Frustrating spins 1/2 and 5/2 on a square with coupled diagonals

Sites 1, 2, 4 have spin s = 5/2; site 3 has spin s = 1/2. H = Σ J Sᵢ·Sⱼ over 6 bonds:
J = 2 on 1–2, 2–3
J = 1 on 2–4
J = x on 1–3, 1–4, 3–4
As x rises from 0, bound the first point x* at which the ground state's total spin changes.

Bounds are rounded outwards (lower ones down, upper ones up), and the intercepts and slopes of the states' lines are rounded up. Percentages come from the printed bounds.

Write H = A + xB. For x ≤ 0, Lieb–Mattis applies to the sublattices {1,3,4} and {2}, of spins 2×5/2 + 1/2 = 11/2 and 5/2, so S = 3. Let E be the lowest energy with S = 3, and F that of the other 8 sectors. Certified diagonalization (<0.1 s) gives, at x = 0:
S | multiplets | energy ≥ | slope ⟨B⟩ ≤
0 | 2 | −14.751 | −4.749
1 | 6 | −18.649 | −1.675
2 | 10 | −22.051 | 2.877
3 | 11 | −25.391 | 8.556
4 | 9 | −19.484 | 8.372
5 | 7 | −11.947 | 8.265
6 | 5 | −2.695 | 8.285
The 2 sectors left out have energy ≥ 8.351.

Split B into solvable pieces, with S(…) summing spins:
  0.5 S(1,3,4)² ≥ 0.5×(1/2)×(3/2) = 0.375
Subtract the squares' s(s+1) terms, 1×8.75 + 0.5×0.75 = 9.125. So B ≥ 0.375 − 9.125 = −8.75. By Weyl, F ≥ −22.051 − 8.75x while E's state at x = 0 gives E ≤ −25.39 + 8.556x, so x* ≥ 3.339/17.306 ≥ 0.192.

E and F are concave, so they lie above their chords and below their states' lines ⟨A⟩ + x⟨B⟩. The spin holds while one of E's lines is under F's chords, and has changed once one of F's lines is under E's chords. A coarse scan first finds the spin changed at x = 1, so start there.
x = 1: E ≥ −17.501 with line −22.083 + 4.584x, and F ≥ −21.001 (S = 1) with line −17.349 − 3.649x.
  −25.39 + 8.556x minus F's chord is −3.339 at 0 and 4.167 at 1, so x* ≥ 1×3.339/7.506 ≥ 0.44.
  S = 2's line from x = 0, −22.05 + 2.877x, minus E's chord is 3.341 at 0 and −1.672 at 1, so x* ≤ 1×3.341/5.013 ≤ 0.67.
x = 0.5: E ≥ −21.17 with line −25.299 + 8.259x, and F ≥ −20.725 (S = 2) with line −21.862 + 2.276x.
  [0, 0.5] is safe: at worst, at 0.5, −21.169 < −20.725.
  −25.299 + 8.259x minus F's chord is −0.4445 at 0.5 and 3.961 at 1, so x* ≥ 0.5 + 0.5×0.4445/4.4055 ≥ 0.550.
  −21.862 + 2.276x minus E's chord is 0.446 at 0.5 and −2.085 at 1, so x* ≤ 0.5 + 0.5×0.446/2.531 ≤ 0.589.
x = 0.6: E ≥ −20.351 with line −25.216 + 8.111x, and F ≥ −20.512 (S = 2) with line −21.686 + 1.959x.
  −25.216 + 8.111x minus F's chord is −0.4355 at 0.5 and 0.1626 at 0.6, so x* ≥ 0.5 + 0.1×0.4355/0.5981 ≥ 0.5728.
  −21.686 + 1.959x minus E's chord is 0.4635 at 0.5 and −0.1596 at 0.6, so x* ≤ 0.5 + 0.1×0.4635/0.6231 ≤ 0.5744.

So 0.5728 ≤ x* ≤ 0.5744. The width is 0.28% of the lower end, and Weyl's bound reached 34% of that end. To first order in x, S = 2 would cross at (−22.051 + 25.391)/(8.556 − 2.877) ≈ 0.588. Classical spins start to cant near 0.588. Further diagonalization finds a ground state with S = 2 at x = 0.576; S = 1 at x = 1; S = 2 at x = 1.5, 2, 3, 5 and 10.